Four strictly correlated electrons in a row of two model atoms

On a continuous line, the density ρ is a sum of normalized peaks, with weights 1.5 for exp(−2|x|) and 2.5 for exp(−2|x − 6|). Pairs at distance d repel with w = 1/(d + 1). V is the least mean repulsion of any plan, a joint distribution of the four positions with density ρ.

Bounds on the repulsion are rounded outwards (lower ones down, upper ones up), but the terms of a sum to the nearest. Gaps come from the printed numbers.

Let N(x) be the mean number to the left of x. For falling, convex w, Seidl's plan is optimal (Colombo, De Pascale and Di Marino): draw t uniformly from (0, 1), and put the electrons where N(x) = t, t + 1, t + 2 and t + 3. It keeps the count in every interval as steady as whole numbers allow. Here the electrons' territories meet at x = 0.20, 5.54 and 6.11.

To bound its energy, cut t into K equal slices. Since w is convex, a pair's mean repulsion in a slice is at least w at its mean distance (Jensen), and at most the chord of w there, drawn across all distances that the positions' ranges allow (w at the least, if they are unbounded). For K = 5, with the chords from unrounded positions:
t | ranges of the positions | mean positions | repulsion ≥ | ≤
0 to 0.2 | −∞ to −0.66, 0.20 to 0.46, 5.54 to 5.71, 6.11 to 6.22 | −1.161, 0.320, 5.631, 6.165 | 0.40306 + 0.12834 + 0.12011 + 0.15845 + 0.14609 + 0.65189 ≥ 1.607 | 1.766
0.2 to 0.4 | −0.66 to −0.31, 0.46 to 1.01, 5.71 to 5.84, 6.22 to 6.37 | −0.468, 0.683, 5.776, 6.292 | 0.4649 + 0.1380 + 0.1289 + 0.1641 + 0.1513 + 0.6596 ≥ 1.706 | 1.733
0.4 to 0.6 | −0.31 to −0.11, 1.01 to 4.74, 5.84 to 5.94, 6.37 to 6.57 | −0.206, 2.872, 5.888, 6.462 | 0.2452 + 0.1410 + 0.1304 + 0.2490 + 0.2179 + 0.6353 ≥ 1.618 | 1.822
0.6 to 0.8 | −0.11 to 0.03, 4.74 to 5.29, 5.94 to 6.02, 6.57 to 6.92 | −0.036, 5.061, 5.979, 6.723 | 0.16402 + 0.14255 + 0.12888 + 0.52138 + 0.37566 + 0.57339 ≥ 1.905 | 1.939
0.8 to 1 | 0.03 to 0.20, 5.29 to 5.54, 6.02 to 6.11, 6.92 to ∞ | 0.114, 5.425, 6.065, 7.416 | 0.1585 + 0.1439 + 0.1205 + 0.6098 + 0.3343 + 0.4254 ≥ 1.792 | 2.025

Averaging over the slices, with the last upper bound standing for V in gap/V:
K | V ≥ | V ≤ | gap/V | time
1 | 1.53 | 3.51 | 113% | 0.01 s
2 | 1.72 | 2.19 | 27% | 0.01 s
5 | 1.7256 | 1.8570 | 7.5% | 0.03 s
20 | 1.7500 | 1.7651 | 0.86% | 0.08 s
100 | 1.75182 | 1.75340 | 0.090% | 0.4 s
500 | 1.751990 | 1.752185 | 0.011% | 2 s

The dual certificate is the Kantorovich potential u, whose slope at x is the leftward force from the other electrons when one is at x. With u(−∞) = 0, uncertified and from unrounded positions:
x | ρ | N(x) | the others | u′ | u
−2 | 0.027 | 0.014 | 0.2, 5.6, 6.1 | 0.12 | 0.54
−1 | 0.20 | 0.102 | 0.3, 5.6, 6.2 | 0.22 | 0.70
0 | 1.5 | 0.750 | 5.2, 6.0, 6.8 | 0.06 | 0.91
1 | 0.20 | 1.399 | −0.3, 5.8, 6.4 | −0.13 | 0.80
2 | 0.028 | 1.487 | −0.2, 5.9, 6.4 | −0.02 | 0.72
3 | 0.0099 | 1.501 | −0.2, 5.9, 6.5 | 0.06 | 0.74
4 | 0.046 | 1.523 | −0.2, 5.9, 6.5 | 0.16 | 0.85
5 | 0.34 | 1.669 | −0.1, 6.0, 6.7 | 0.37 | 1.11
6 | 2.5 | 2.750 | 0.0, 5.2, 6.8 | −0.02 | 1.49
7 | 0.34 | 3.831 | 0.1, 5.3, 6.0 | −0.42 | 1.05
8 | 0.046 | 3.977 | 0.2, 5.5, 6.1 | −0.21 | 0.75

Moving the peaks, with their shapes fixed (K = 200):
centres | V ≥ | V ≤
0, 3 | 2.16214 | 2.16282
0, 4.5 | 1.89730 | 1.89793
0, 9 | 1.59660 | 1.59731
0, 12 | 1.51438 | 1.51515